Closed-walk bounds for the Γ-matrix Kitaev model on a five-coordinated tetragonal net, K = (1, 1)

Spins 3/2, each with five anticommuting Hermitian matrices Γ that square to 1, sit on an infinite five-coordinated tetragonal net. Its 3D cell has four sites (A1 to A4), and A3(0,0,1) is A3 shifted by (0,0,1) cells. Each cell's ten bonds form two symmetry classes:
class 1, K₁ = 1: A1–A3, A1–A3(0,0,1), A1–A4, A1–A4(1,0,0), A2–A3, A2–A3(0,1,0), A2–A4, A2–A4(1,1,−1) (making a connected net)
class 2, K₂ = 1: A1–A2, A3–A4(1,0,−1) (making dimers)
A site uses a different Γ for each of its bonds in H = Σ K ΓᵢΓⱼ. Bound the ground-state energy per site, e, without assuming a flux sector.

Bounds are rounded outwards (lower ones down, upper ones up), and any percentage after “over” down. Gaps come from the printed bounds.

Kitaev's mapping turns H into free Majorana fermions with conserved bond signs uᵢⱼ = −uⱼᵢ = ±1. For the best signs, e = −⟨|ε|⟩/2, averaged over the eigenvalues ε of Mᵢⱼ = iKuᵢⱼ. Row sums show |ε| ≤ 5. The moments μₙ = ⟨εⁿ⟩ count closed walks, and odd loops cancel against their reverses. Let w₁ be the mean product of iu around these loops, from −1 (π flux) to 1:
w₁: A1–A3–A2–A4, two squares a cell
With ΣK² = 5 at A1,
  μ₂ = 5
  μ₄ = 45 + 4w₁
  μ₆ = 479 + 90w₁
  μ₈ = 5537 + 1600w₁ + 256v
where −1 ≤ v ≤ 1 averages the 60 further loops a cell that 8 steps can trace.

Cauchy–Schwarz gives e ≥ −√μ₂/2 ≥ −1.1181. An even polynomial that touches t = |ε| from above at 3/2 and 3 uses more:
  8019 + 6075t² − 432t⁴ + 16t⁶ − 13122t = (2t − 3)²(t − 3)²(99 + 36t + 4t²) ≥ 0.
Averaging gives 13122⟨|ε|⟩ ≤ 26618 − 288w₁, which is at most 26906, at w₁ = −1. So e ≥ −13453/13122 > −1.0253.

For a trial sector, take u = 1 along each bond as listed, but −1 on A1–A3(0,0,1) and A1–A4, repeated in every cell. Then w₁ = −1, and this sector has μ₄ = 41 and μ₆ = 389. Hölder's inequality gives e ≤ −√(μ₂³/μ₄)/2 ≤ −0.8730, and polynomials under |ε| of degree 8, 12 and 32 give −0.9526, −0.9807 and −1.0009. An uncertified band sum is −1.0033.

Any even polynomial above |ε| on [0, 5] bounds e from below once every loop is given its worst flux. A linear program picks one of each degree, and Sturm's theorem checks it. The last two columns describe the uncertified optimum, and like the gap they use the loop relations.
degree | loop types | e ≥ | with loop relations | relative gap to −1.0009 | touches at t | w₁
2 | 0 | −1.1181 | −1.1181 | 12% | 2.2 | –
4 | 1 | −1.0815 | −1.0815 | 8.1% | 2.0, 5.0 | −1
6 | 1 | −1.0229 | −1.0229 | 2.2% | 1.3, 3.1 | −1
8 | 11 | −1.0229 | −1.0191 | 1.8% | 1.2, 3.1, 5.0 | −1
10 | 84 | −1.0229 | −1.0114 | 1.0% | 1.0, 2.6, 3.4 | −1
12 | 488 | −1.0229 | −1.0103 | 0.94% | 1.0, 2.5, 3.3, 5.0 | −1
The 10296 loop relations at degree 12 are among the linear inequalities that follow when two loops' signs fix that of a third.

The best lower bound is the table's entry for degree 12 with loop relations, from a separate polynomial that isn't printed. So −1.0103 ≤ e ≤ −1.0009. At degree 12 with the loop relations, w₁ ≥ −0.11 would force e ≥ −1.0007, so over 55% of those squares have π flux.